Hydrogen in a spherical cavity with a screening cloud: local-energy bounds

In atomic units, H = −½∇² − 1/r + 0.1875 − (1/1024)r² acts in the 3D continuum region r < 8, with ψ = 0 at r = 8. The terms after the first two are the potential of a uniform cloud of charge −1 that fills the ball. Bound E, the second level with ℓ = 3, from both sides. Levels are counted within that sector.

Bounds, including intermediate ones, are rounded outwards (lower ones down, upper ones up). Gaps and shortfalls come from the printed numbers.

The terms 0.1875 − (1/1024)r² are at least 0.125. Removing the wall at r = 8 lowers every level, to the Coulomb level n = 3 + 2 = 5, so E ≥ −1²/(2·5²) + 0.125 = 0.1050. A share 0.19 of the kinetic energy holds −1/r above its level n = 4, −0.03125/0.19. The other 0.81 sees the empty cavity, whose second level exceeds 0.8477, so E ≥ 0.81·0.8477 − 0.03125/0.19 + 0.125 ≥ 0.6471. The tangent 1/r ≤ (13/8)/r² + 2/13 turns the empty cavity's Bessel order 7/2 into 3. That function's second positive zero exceeds 9.761, so E ≥ 9.761²/128 − 2/13 + 0.125 ≥ 0.7155.

Put r = 8x and write the radial function as r³ f(x). On 0 < x < 1,
  Hf = [−x f″ − 8f′ − (16 − 24x + 8x³)f]/(128x).
The boundary condition is f(1) = 0. Any such f with one simple node and a bounded local energy e = Hf/f is the second eigenfunction of H − e, with eigenvalue 0, so E lies between the extremes of e. The node is put at x = 2/3. For e to stay finite, f needs f′(0) = −2f(0) (the cusp), f″(1) = −8f′(1) and f″(2/3) = −12f′(2/3).

The simplest choice is f = 240 − 480x − 680x² + 2432x³ − 2115x⁴ + 603x⁵ = (1 − x)(2 − 3x)(120 + 60x − 370x² + 201x³). Then e = (3210 − 1175x − 3264x² + 1086x³ + 740x⁴ − 402x⁵)/(3840 + 1920x − 11840x² + 6432x³), which is least at x = 1 and greatest near x = 0.85, so 195/352 ≤ E ≤ 0.839.

Degree 6 allows:
  f = (1 − x)(2 − 3x)(120 + 60x − 426x² + 313x³ − 56x⁴) = 240 − 480x − 792x² + 2936x³ − 2955x⁴ + 1219x⁵ − 168x⁶,
  f′ = −480 − 1584x + 8808x² − 11820x³ + 6095x⁴ − 1008x⁵,
  f″ = −1584 + 17616x − 35460x² + 24380x³ − 5040x⁴,
  128x·Hf = 27696x − 86928x² + 62116x³ + 48444x⁴ − 70984x⁵ + 8456x⁶ + 19608x⁷ − 9752x⁸ + 1344x⁹,
  e = (3462 − 2211x − 2956x² + 1982x³ + 516x⁴ − 626x⁵ + 112x⁶)/(3840 + 1920x − 13632x² + 10016x³ − 1792x⁴).
Expand both polynomials in x^j(1 − x)^(6 − j):
j | numerator | denominator | ratio
0 | 3462 | 3840 | 0.902
1 | 18561 | 24960 | 0.744
2 | 37919 | 53568 | 0.708
3 | 37288 | 51488 | 0.724
4 | 18546 | 23264 | 0.797
5 | 4245 | 4576 | 0.928
6 | 279 | 352 | 0.793
The denominators are positive, so f has no other zero and e is a weighted mean of the ratios. Rows 2 and 5, rounded outwards, prove 0.707 ≤ E ≤ 0.928. Subdivision sharpens that to 0.740 ≤ E ≤ 0.902, with e least near x = 0.44.

The next level in the sector is Δ ≈ 0.589 higher. Polynomials that share a numerical solution's node, near x = 0.6535, are fitted to flatten e about its energy. Checked exactly, they give:
degree | lower | upper | gap/Δ | seconds
7 | 0.760 | 0.787 | 0.046 | 0.01
9 | 0.7737 | 0.7750 | 0.0022 | 0.02
11 | 0.774248 | 0.774277 | 4.9e-5 | 0.03
13 | 0.77426164 | 0.77426197 | 5.6e-7 | 0.04

At E ≈ 0.77426 the eigenfunction's series begins 1 − 2x − 2.39x² + 6.28x³ + 1.62x⁴ − 8.03x⁵, and f/240 begins 1 − 2x − 3.3x² + 12.2x³ − 12.3x⁴ + 5.08x⁵. The printed f of degree 6 has ⟨r⟩ ≈ 4.705, against 4.739 for the eigenfunction (both uncertified). Its bounds are 0.28 Δ apart, while its mean energy is only 0.0013 Δ below E (from unrounded values). With the node held at 2/3, the fit of degree 13 gives only 0.73 ≤ E ≤ 0.84, a gap of 0.19 Δ. The comparison bounds fall short of the best upper bound by 1.1 Δ (free atom), 0.22 Δ (shared kinetic energy) and 0.10 Δ (inverse-square tangent).

Local-energy bounds on the same level with ∂ψ/∂r = −σψ at r = 8:
σ | lower | upper
0 | 0.52013 | 0.52014
0.1 | 0.53469 | 0.53470
1 | 0.63821 | 0.63822
∞ (ψ = 0) | 0.77426 | 0.77427